Bounds on the spread of a π₁ hole in 1,3,4-oxadiazole

1,3,4-Oxadiazole, C₂H₂N₂O, is the planar ring O–CH–N–N–CH, numbered 1 to 5 in that order. The ring atoms lie on a circle in the yz plane, with z pointing from its centre to O1 and numbers increasing from +z towards +y, and outside bonds are radial. Its bonds, and their symmetric copies, are O1–C2 = 1.34, C2–N3 = 1.30, N3–N4 = 1.38 and C–H = 1.09 Å. Ĥ is the Coulomb Hamiltonian of 6 π electrons (30 more are frozen) in 5 orbitals: π₁² π₂² π₃² of Hartree–Fock (RHF) in cc-pVDZ, and the 2 virtual π combinations closest to the STO-3G space. Its rounded integrals define a finite-basis problem, not the continuum one. Energies are in eV, with totals counted from E(RHF) = −260.625 Eh. The Fock levels are π₁ −18.90 (54% on O1), π₂ −13.17 (33% each on N3 and N4), π₃ −10.64 (31% each on C2 and C5), π₄ 5.99 (33% each on C2 and C5) and π₅ 7.65 (31% each on N3 and N4). Percentages are uncertified weights of orbitals on atoms and, below, of vectors in excitations i → a of the RHF determinant (only the largest are listed).

ψ is the lowest of 28 ¹A₁ states (in C₂v). An electron is suddenly removed from π₁. Bound the probability F(t) that the ion is left less than t above ψ, from k Lanczos steps on the normalized hole state. Their diagonal and off-diagonal elements a_k and b_k are fixed by its first 2k energy moments (ψ comes from an untimed, verified diagonalization). Bounds are rounded outwards. Widths are taken from the printed bounds; other table entries, intermediate steps and diagnostics use unrounded values.

The π₁ spin orbital has occupation 0.9916, and its hole spreads over 39 ²B₁ states with mean a₁ = 18.998, against Koopmans' 18.90. The variance, b₁² = 4.104², is 32% π₁ π₂ → π₄, 28% π₂² → π₄ and 12% π₁² → π₄. By Cantelli, F(11) ≤ 4.104²/(4.104² + 7.998²) ≈ 0.209 and F(35) ≥ 16.002²/(4.104² + 16.002²) ≈ 0.938.

With a₂ = 31.741 and b₂ = 9.427, the orthonormal polynomials at t = 23 are p₁ = 4.002/4.104 = 0.9751 and p₂ = (−8.741×0.9751 − 4.104)/9.427 = −1.3395. So a line at 23 can hold at most 1/(1 + 0.9751² + 1.3395²) ≈ 0.268. It does so when the Lanczos matrix is extended to 3×3 with the diagonal element 23 − 9.427×0.9751/(−1.3395) ≈ 29.9, which gives the rounded weights 0.7131 at 16.9, 0.2670 at 23 and 0.0199 at 40.7. By the Chebyshev–Markov–Stieltjes inequalities, its weight below t, without and with that line, encloses the true one: F(23) is in [0.713, 0.981]. No gap is needed.

The chain goes on with (a, b) = (33.7, 11.1), (46.5, 14.3), …, and 19 steps take 0.5 ms. The table bounds F(t), and its last row the most that any cell of a fine partition of the energy axis can hold:
t | k = 1 | k = 2 | k = 4 | k = 8 | k = 16 | k = 19
11 | [0, 0.209] | [0, 0.051] | [0, 0.005] | [0, 0.001] | [0, 0.001] | [0, 0.001]
15 | [0, 0.514] | [0, 0.276] | [0, 0.107] | [0, 0.062] | [0.003, 0.004] | [0.003, 0.004]
17 | [0, 0.809] | [0, 0.745] | [0, 0.737] | [0.011, 0.699] | [0.570, 0.572] | [0.571, 0.572]
19 | [0, 1] | [0.121, 0.963] | [0.405, 0.878] | [0.541, 0.803] | [0.697, 0.768] | [0.762, 0.767]
21 | [0.192, 1] | [0.522, 0.973] | [0.612, 0.947] | [0.661, 0.912] | [0.766, 0.769] | [0.766, 0.767]
23 | [0.487, 1] | [0.713, 0.981] | [0.727, 0.976] | [0.782, 0.961] | [0.925, 0.941] | [0.933, 0.940]
27 | [0.791, 1] | [0.846, 0.994] | [0.901, 0.984] | [0.926, 0.979] | [0.944, 0.971] | [0.945, 0.971]
35 | [0.938, 1] | [0.941, 1] | [0.963, 0.997] | [0.975, 0.988] | [0.980, 0.984] | [0.981, 0.984]
any one line | ≤ 1 | ≤ 0.95 | ≤ 0.78 | ≤ 0.70 | ≤ 0.57 | ≤ 0.57

Diagonalization (uncertified) finds the main lines 0.57 at 16.71 (53% π₁ hole), 0.19 at 18.90 (58% π₃² → π₄), 0.17 at 22.32 (43% π₂ π₃ → π₅) and 0.020 at 26.34 (42% π₂ π₃ → π₅). By k = 19, at least 43% of the π₁ hole is provably outside its strongest line.

For each hole, the same bounds on F at a window's two ends bound the weight in it:
hole | occupation | a₁ | b₁ | k | heaviest Ritz line | window | weight in it
π₁ | 0.992 | 19.00 | 4.10 | 19 | 0.568 at 16.71 | 15 to 19 | [0.758, 0.763]
π₂ | 0.979 | 13.68 | 4.13 | 19 | 0.910 at 12.51 | 11 to 15 | [0.910, 0.911]
π₃ | 0.962 | 11.49 | 2.59 | 18 | 0.949 at 10.93 | 9 to 13 | [0.948, 0.949]